Ground-state bootstrap of a chain of double wells

On the whole of ℝ³, with ħ = 1, H = ½(p_x² + p_y² + p_z²) + V and
  V = −(x² + y² + z²) + (x⁴ + y⁴ + z⁴) + 3(x²y² + y²z²).
Bound the ground energy E₀ on both sides.

Bounds, including derived ones, are rounded outwards (lower ones down, upper ones up). Widths and growth factors come from the printed numbers, and keep two significant digits.

Expanded, V = x⁴ + 3x²y² + y⁴ + 3y²z² + z⁴ − x² − y² − z². The ground state is invariant under z → −z, y → −y, x → −x and (x, z) → (z, x). The partial derivatives of V are
  V_x = 4x³ + 6xy² − 2x
  V_y = 6x²y + 4y³ + 6yz² − 2y
  V_z = 6y²z + 4z³ − 2z
Stationarity, ⟨[H, O]⟩ = 0, gives
  O = xp_x: ⟨p_x²⟩ = 4⟨x⁴⟩ + 6⟨x²y²⟩ − 2⟨x²⟩
  O = yp_y: ⟨p_y²⟩ = 6⟨x²y²⟩ + 4⟨y⁴⟩ + 6⟨y²z²⟩ − 2⟨y²⟩
So E₀ = ⟨ε⟩, with ε = 3x⁴ + 9x²y² + 3y⁴ + 9y²z² + 3z⁴ − 2x² − 2y² − 2z².

Every state has ⟨O†O⟩ ≥ 0, and the ground state also has ⟨O†[H, O]⟩ ≥ 0, as O cannot lower its energy. For O = ∂_x + W, with a polynomial W, these are ⟨P⟩ ≥ 0 and ⟨N⟩ ≥ 0, where
  P = xV_x + W² − W_x, N = ½V_xx − 2WV_x + 0.5|∇W|², and likewise in the other variables.

From below:
  O = ∂_x + x: P₁ = 4x⁴ + 6x²y² − x² − 1
  O = ∂_y + 1.5y: P₂ = 6x²y² + 4y⁴ + 6y²z² + 0.25y² − 1.5
  O = ∂_z + z: P₃ = 6y²z² + 4z⁴ − z² − 1
  ε − 0.5P₁ − 0.5P₂ − 0.5P₃ = x⁴ + 3x²y² + y⁴ + 3y²z² + z⁴ − 1.5x² − 2.125y² − 1.5z² + 1.75
This equals 0.6 + 1.6x²y² + 1.6y²z² + vᵀGv, where the positive pivots of G's Gaussian elimination show that it is a sum of squares:
  v = (z², y², x², 1), G = [1, 0.7, 0, −0.75; 0.7, 1, 0.7, −1.0625; 0, 0.7, 1, −0.75; −0.75, −1.0625, −0.75, 1.15], pivots ≈ 1.0, 0.51, 0.039, 0.017
Hence E₀ ≥ 0.6.

From above:
  O = ∂_x + 3x: N₄ = −24x⁴ − 36x²y² + 18x² + 3y² + 3.5
  O = ∂_y + 3.4y: N₅ = −40.8x²y² − 27.2y⁴ − 40.8y²z² + 3x² + 19.6y² + 3z² + 4.78
  O = ∂_z + 3z: N₆ = −36y²z² − 24z⁴ + 3y² + 18z² + 3.5
  −ε − 0.15N₄ − 0.13N₅ − 0.15N₆ = 0.6x⁴ + 1.704x²y² + 0.536y⁴ + 1.704y²z² + 0.6z⁴ − 1.09x² − 1.448y² − 1.09z² − 1.6714
This equals −2.7 + 0.91x²y² + 0.91y²z² + vᵀGv:
  v = (z², y², x², 1), G = [0.6, 0.397, 0, −0.545; 0.397, 0.536, 0.397, −0.724; 0, 0.397, 0.6, −0.545; −0.545, −0.724, −0.545, 1.0286], pivots ≈ 0.60, 0.27, 0.023, 0.038
Hence E₀ ≤ 2.7.

Give weight 1 to x, y and z and weight 2 to each momentum. Both conditions, for all O up to a total weight, and stationarity, for products of two such O, form a semidefinite program in the moments. Its least and greatest ⟨H⟩ bound E₀, and its duals are checked exactly. The width between the bounds is relative to the zero-point energy, E₀ − min V ≈ 2.09.

constraints | free moments | lower | upper | width | seconds
⟨V⟩ with position moments only | 6 | −0.5001 | none | — | 0.03
weight 2, without ⟨O†[H, O]⟩ ≥ 0 | 6 | 0.62 | none | — | 0.05
weight 2 (13 operators) | 6 | 0.62 | 2.65 | 0.97 | 0.08
weight 3 (32 operators) | 14 | 1.571 | 1.74 | 0.081 | 0.2
weight 4 (71 operators) | 27 | 1.58498 | 1.5887 | 0.0018 | 0.4
weight 5 (140 operators) | 49 | 1.5851131 | 1.585127 | 6.7×10⁻⁶ | 1
weight 6 (259 operators) | 81 | 1.58511450 | 1.58511460 | 4.8×10⁻⁸ | 6

Trial states give E₀ ≤ 1.617 (Hartree product) and E₀ ≤ 1.58511452 (24 oscillator states a variable). The bootstrap's upper bound passes the first at weight 4.

With constraints left out at weight 4, each bound's distance from the opposite end of the best interval, [1.58511450, 1.58511452], grows by the factor in brackets:

restriction | lower | upper
momenta appear in no product | 1.559 (×190) | 2.52 (×260)
no product of two momenta | 1.5839 (×9.0) | 1.5892 (×1.1)
no O above weight 2 mixes variables | 1.539 (×340) | 1.84 (×71)
⟨O†O⟩ only without momenta | 0.93 (×4900) | 1.93 (×96)
no O of weight 4 acts on y | 1.5797 (×40) | 1.682 (×27)

The same constraints bound other means. The further columns are uncertified.

mean of | certified at weight 4 | a loose optimum at weight 2, without ⟨O†[H, O]⟩ ≥ 0 | Hartree product state
x² | [0.3114, 0.3141] | 0.5061 | 0.31
y² | [0.2497, 0.2519] | 0.34 | 0.24
x²y² | [0.06808, 0.06885] | 0 within 10⁻⁴ | 0.074
x²z² | [0.0979, 0.1009] | 0.38 | 0.095
x⁴ | [0.2613, 0.2630] | 0.3765 | 0.25
p_x² | [0.8330, 0.8352] | 0.49 | 0.84

The loose optimum has ⟨x⁴⟩/⟨x²⟩² = 1.47, while the true ratio is in [2.648, 2.713]. The covariance of x² and y² is in [−0.0111, −0.0089], so they are anticorrelated. O = x − 0.09x³ − 0.1xy² + 0.01xz² has zero mean, ⟨O[H, O]⟩ ≤ 0.4073 and ⟨O²⟩ ≥ 0.2565, so E₁ − E₀ ≤ 1.588 (diagonalization gives 1.572).